A relativistic kinetic energy with a linear potential in three dimensions

(a) A particle in three dimensions has H = √(p² + M²) + V with M = 0 and V = 9r (ħ = c = 1). Enclose its lowest energy E₀ with angular momentum ℓ = 3.
(b) As in (a), with M = 1/2.

Bounds are rounded outwards (lower ones down, upper ones up), and Kato's constant is rounded down. Gaps and percentages come from the rounded numbers as printed.

(a) Writing ψ = r³Yf(r), with Y a spherical harmonic, makes f a radial function in 9 dimensions, on which |p| acts as it does there. As e^(−t|p|) preserves positivity, Barta's |p| ≥ (|p|φ)/φ holds for φ > 0. On the Poisson kernel b(b² + r²)^(−5), and on its integral over b, |p| acts as −∂/∂b.

Kato's inequality has the constant 9π/8 > 7/2 here, so |p| ≥ (7/2)/r. With U = V + (7/2)/r,
  r(U − 56/5) = 9r² − 56r/5 + 7/2 = 9(r − 28/45)² + 7/450 ≥ 0
so E₀ ≥ 56/5 = 11.2.

φ = (4/9 + r²)^(−4) gives |p| ≥ (16/3)/(4/9 + r²). With U = V + (16/3)/(4/9 + r²),
  (9r² + 4)(U − 12) = 81r³ − 108r² + 36r = 81r(r − 2/3)² ≥ 0
so E₀ ≥ 12.

φ = (121/225 + r²)^(−5) gives |p| ≥ (33/5 − 15r²/11)/(121/225 + r²). With U = V + (33/5 − 15r²/11)/(121/225 + r²),
  (225r² + 121)(U − 361/30) = 2025r³ − 66315r²/22 + 1089r + 869/30 = 2025r(r − 3/4)² + (255/11)(r − 11/10)² + 15r/16 + 11/12 ≥ 0
so E₀ ≥ 361/30 > 12.03.

Upper bound. The state f = e^(−a²r²/2) has ⟨H⟩ = 128a/(35√π) + 1152/(35√π·a). That is least near a = 3.00, and a = 3 gives E₀ ≤ 384/(35√π) + 384/(35√π) = 768/(35√π) < 12.38.

So 12.03 ≤ E₀ ≤ 12.38, a gap of 2.8% of the height above M + min V (12.3). Numerically (uncertified) E₀ ≈ 12.326. On the same scale the lower bounds 11.20, 12.00 and 12.03 miss it by 9.2%, 2.7% and 2.4%, and the upper by 0.44%.

(b) By Cauchy–Schwarz, √(p² + M²) ≥ k|p| + M√(1 − k²) for 0 ≤ k ≤ 1.

Kato's inequality has the constant 9π/8 > 7/2 here, so |p| ≥ (7/2)/r. With k = 24/25 and U = V + (24/25)((7/2)/r),
  r(U − 274/25) = 9r² − 274r/25 + 84/25 = 9(r − 137/225)² + 131/5625 ≥ 0
so E₀ ≥ 274/25 + 7/50 = 111/10 = 11.1.

φ = (9/25 + r²)^(−4) gives |p| ≥ (24/5)/(9/25 + r²). With k = 24/25 and U = V + (24/25)((24/5)/(9/25 + r²)),
  (25r² + 9)(U − 117/10) = 225r³ − 585r²/2 + 81r + 99/10 = 225r(r − 7/10)² + (45/2)(r − 13/20)² + 63/160 ≥ 0
so E₀ ≥ 117/10 + 7/50 = 296/25 = 11.84.

Upper bound. The state f = e^(−a²r²/2) has ⟨H⟩ ≤ √(9a²/2 + 1/4) + 1152/(35√π·a), by concavity of the root. That is least near a = 2.96, and a = 3 gives E₀ ≤ √163/2 + 384/(35√π) < 12.58.

So 11.84 ≤ E₀ ≤ 12.58, a gap of 6.3% of the height above M + min V (11.8). Numerically (uncertified) E₀ ≈ 12.348. On the same scale the lower bounds 11.10 and 11.84 miss it by 11% and 4.3%, and the upper by 2.0%.